Fermions at fillings 3/8, 4/9 and 3/5 of the lowest Landau level, with V₁ = 1, V₅ = 0.3 and V₇ = 0.5

Spin-polarized fermions on the infinite plane are confined to the lowest Landau level, with ν particles per flux quantum. A pair with relative angular momentum m costs Vₘ, with V₁ = 1, V₅ = 0.3 and V₇ = 0.5, and all others zero. We bound e, the least energy per particle, in this projected model.

Bounds are rounded outwards: lower ones down, and upper ones (the trial states' energies) up. Gaps and percentages come from the printed numbers.

The guiding centres Rⱼ have a structure factor s = ⟨|Σⱼ exp(ik·Rⱼ)|²⟩/N ≥ 0, averaged over angles and without the mean density's peak. Write x = k² and [f] = ∫s f exp(−x/2) dx. A particle has on average aₘ = 2ν − 2(−1)ᵐ + [Lₘ] ≥ 0 partners of relative angular momentum m, with Laguerre's Lₘ(x). The statistics make aₘ = 0 for even m. Pairs of holes can't be negative in number either, so aₘ ≥ 8 − 4/ν for odd m. With U = L₁ + 0.3L₅ + 0.5L₇ = 9/5 − 6x + (27/4)x² − (41/12)x³ + (19/24)x⁴ − (9/100)x⁵ + (7/1440)x⁶ − (1/10080)x⁷, e = ½ΣVₘaₘ = 1.8ν + 1.8 + [U]/2. Since s ≥ 0, any W ≤ U has [W] ≤ [U]. A certificate is a W whose moment the constraints bound from below. Interval arithmetic proves each inequality for all x > 0.

Those are the pair constraints. For three-fermion operators O, ⟨O†O + OO†⟩ ≥ 0 gives matrix conditions on the same unknowns. T2 is for a pair with odd m and a hole with angular momentum j about it, up to some m + j. Its diagonal is aₘ/4 + [ψ] ≥ 1, where ψ = 2(i!/(i + l)!) xˡ Lᵢ⁽ˡ⁾(x)² exp(−x/2), i = min(m, j) and l = |m − j|. T1 is for three particles, up to some total angular momentum, and starts with 3a₁ + a₃ ≥ 16 − 16/(3ν).

ν = 3/8. No short certificate was found that gains much.

ν = 4/9. Use T2 for m = 1 and j = 5, with ψ = (1/60)x⁴(5 − x)² exp(−x/2). The optimum with pair constraints alone violates it, with a₁/4 + [ψ] = 0.501.
W = −0.69L₀ + 0.9225L₁ − 0.45L₂ + 0.13L₃ − 0.29L₄ − 0.12L₆ + 0.5L₇ + 0.69ψ = 0.0025 − 2.0325x + 6.9x²/2 − 14.07x³/6 + 15.41x⁴/24 − 9.78x⁵/120 + 3.38x⁶/720 − 0.5x⁷/5040 + 0.69ψ ≤ U

x | 0.5 | 1 | 1.7 | 3.1 | 4 | 5.4 | 7 | 10
U | 0.107 | −0.160 | −0.231 | −2.331 | −4.074 | −4.614 | −3.001 | −14.15
W | −0.395 | −0.248 | −0.241 | −2.332 | −4.089 | −4.656 | −3.707 | −27.74

So [W] = −1799/360 + 0.36a₁ + 0.5a₇ + 0.69(a₁/4 + [ψ] − 1) + 0.13(3a₁ + a₃ − 4), and e ≥ 2.6 − 1799/720 = 73/720.

ν = 3/5. Take W = U.

So [W] = −3.36 + (a₁ − 4/3) + 0.3(a₅ − 4/3) + 0.5(a₇ − 4/3), and e ≥ 2.88 − 1.68 = 1.2.

Upper bounds come from Hartree–Fock states. Uniform occupation gives 2νΣVₘ, and each density wave adds its direct energy less its exchange. Laughlin's 1/p state has aₘ = 0 for m < p, so its energy is at most the largest that the constraints then allow. Six crystals that converged poorly are left out.

State | ν = 3/8 | ν = 4/9 | ν = 3/5
uniform occupation | 1.350 | 1.60 | 2.16
stripes | 0.838 (period 3.3) | 1.11 (period 3.3) | 1.82 (period 3.3)
triangular Wigner crystal | 0.884 | 1.05 | 1.82 (of holes)
triangular crystal of 4-particle bubbles | 1.229 | 1.45 | –
domains of Laughlin's 1/3 and 2/3 | 1.559 | 1.88 | 2.33
triangular crystal of 2-particle bubbles | – | 1.49 | –

Optimized lower bounds follow, first from the pair constraints up to a given m, and last with one group of them left out.

Constraints | ν = 3/8 | ν = 4/9 | ν = 3/5 | Time
m ≤ 7 | 0 | 0 | 1.20 | 0.02 s
m ≤ 11 | 0 | 0 | 1.20 | 0.02 s
m ≤ 15 | 0 | 0 | 1.20 | 0.03 s
m ≤ 19 | 0 | 0 | 1.20 | 0.04 s
pairs and T1 to 15 | 0 | 0.31 | 1.23 | 0.1 s
pairs and T2 to 4 | 0 | 0 | 1.20 | 0.05 s
pairs and T2 to 10 | 0.099 | 0.45 | 1.33 | 0.7 s
pairs and T1 to 15 and T2 to 16 | 0.164 | 0.54 | 1.39 | 1.4 s
m ≤ 19 without aₘ ≥ 0 | −0.739 | −0.26 | 1.19 | –
m ≤ 19 without hole pairs | – | – | 0.82 | –

With gaps relative to the best trial energy:
At ν = 3/8, 0.164 ≤ e ≤ 0.838 (80%); T1 and T2 close 20% of the gap that pairs leave.
At ν = 4/9, 0.54 ≤ e ≤ 1.05 (49%); T1 and T2 close 51% of the gap that pairs leave.
At ν = 3/5, 1.39 ≤ e ≤ 1.82 (24%); T1 and T2 close 31% of the gap that pairs leave.

The first amplitudes at the relaxations' optima are uncertified. They're left out for ν = 3/8 and ν = 4/9.

m | 1 | 3 | 5 | 7
ν = 3/5: aₘ with pair constraints | 1.33 | 4.14 | 1.33 | 1.33
with T1 and T2 | 1.43 | 3.43 | 2.14 | 1.46
in the best trial state | 1.88 | 2.76 | 2.37 | 2.10